Quantum bond vibrations in the dication of phenalenyl, C₁₃H₉²⁺

In a Su–Schrieffer–Heeger model without Coulomb terms, 11 π electrons in all, each of spin ½, move on 13 carbon atoms, bonded along 1–2–3–4–5–6–7–8–9–10–11–12–1, 3–13–7, 11–13. The one-electron matrix h has −t on each of the 15 bonds, and each t is the coordinate of its own untruncated oscillator, with the potential (t − 1)²/κ and the quantum ω. In units of an unstrained bond's hopping, κ = 1 and ω = 0.2. Enclose the ground energy E, counted from the free oscillators' zero-point energy.

Bounds are rounded outwards (lower ones down, upper ones up), and both terms of a bond's energy are rounded so as to lower it. The tables' gaps come from the printed numbers.

At t = 1, det(x + h) = x(x − 1)³(x + 1)³(x² − 3)²(x² − 6). The occupied Hückel levels are −2.449, −1.732, −1.732, −1.000, −1.000, −1.000, the last singly, which before rounding give −16.827. A Lewis structure that doubles 1–12, 3–13, 4–5, 6–7, 8–9, at t = 2, gives E ≤ −5·3 = −15.

At any geometry the electrons' energy is at least −tr|X| − 2μ, with X = h − μ, and tr|X| ≤ tr(A + XA⁻¹X)/2 for every matrix A > 0. That is quadratic in the t's, so H lies above a set of softened harmonic oscillators. For μ = 0 and a diagonal A, each atom adds −A/2. A bond gains −ct², with c the mean of 1/A on its two atoms, and its ground energy is −c/(1 − κc) + (ω/2)(√(1 − κc) − 1).
A = 2.5, as in McClelland's bound, gives E ≥ −13·1.25 − 15(0.6667 + 0.0226) = −26.5895. Better, take A = 2.4 on the nine atoms with two bonds and 2.8 on the four atoms with three bonds:
six bonds of type 2–2: c = 5/12, 1 − κc = 7/12, energy −0.7143 − 0.0237
six bonds of type 2–3: c = 65/168, 1 − κc = 103/168, energy −0.6311 − 0.0217
three bonds of type 3–3: c = 5/14, 1 − κc = 9/14, energy −0.5556 − 0.0199
So E ≥ −(9·2.4 + 4·2.8)/2 − 6·0.738 − 6·0.6528 − 3·0.5755 = −26.4713.

From above, relaxing the bonds to t = 1 + κp, with p the bond order, moves the levels to −3.76, −2.78, −2.70, −1.67, −1.66, −1.40, at an elastic cost of 4.870. From the unrounded levels, that determinant gives E ≤ −21.678, and mixing in states with one phonon and one electron–hole pair gives E ≤ −21.833 (20 ms). The tables give upper minus lower bound relative to the upper bound's gain over Hückel, here 5.006. The choice A = |X|, with μ at the Fermi level, makes the inequality exact at one geometry, but here μ lies on the half-filled level, so |X| is singular. The first two rows are worked above, and the last bound is a separate certificate with a full matrix A.
A | E ≥ | gap
a number | −26.5895 | 95%
by number of bonds | −26.4713 | 93%
optimized (10 ms) | −22.798 | 19%

The optimized A leaves frequencies of 0.39, 0.40, 0.40, 0.47, 0.47, 0.52, 0.52, 0.52, 0.59, 0.63, 0.64, 0.64, 0.69, 0.69, 0.73 times ω. Against the determinant it loses 1.120, 40% of that in the potential's minimum and 60% in zero-point energy, while the phonon admixture gains 0.155. Uncertified:
bonds | relaxed t | mean t in the lower bound
1–2, 8–9 | 1.70 | 1.62
1–12, 9–10 | 1.65 | 1.62
2–3, 7–8 | 1.46 | 1.52
3–4, 6–7 | 1.66 | 1.52
3–13, 7–13 | 1.41 | 1.48
4–5, 5–6 | 1.53 | 1.62
10–11, 11–12 | 1.47 | 1.52
11–13 | 1.64 | 1.48

one change | range of relaxed t | E ≥, optimized A | E ≤ | gap
ω = 0.03 | as above | −22.135 | −21.706 | 8.8%
ω = 0.3 | as above | −23.115 | −21.893 | 24%
ω = 0.5 | as above | −23.677 | −21.997 | 32%
ω = 1 | as above | −24.894 | −22.199 | 50%
κ = 0.1 | 1.04 to 1.07 | −17.589 | −17.335 | 50%
κ = 0.2 | 1.09 to 1.14 | −18.211 | −17.840 | 37%
κ = 0.3 | 1.13 to 1.21 | −18.808 | −18.343 | 31%
κ = 1.2 | 1.49 to 1.84 | −23.916 | −22.825 | 18%
κ = 1.5 | 1.60 to 2.05 | −25.592 | −24.311 | 17%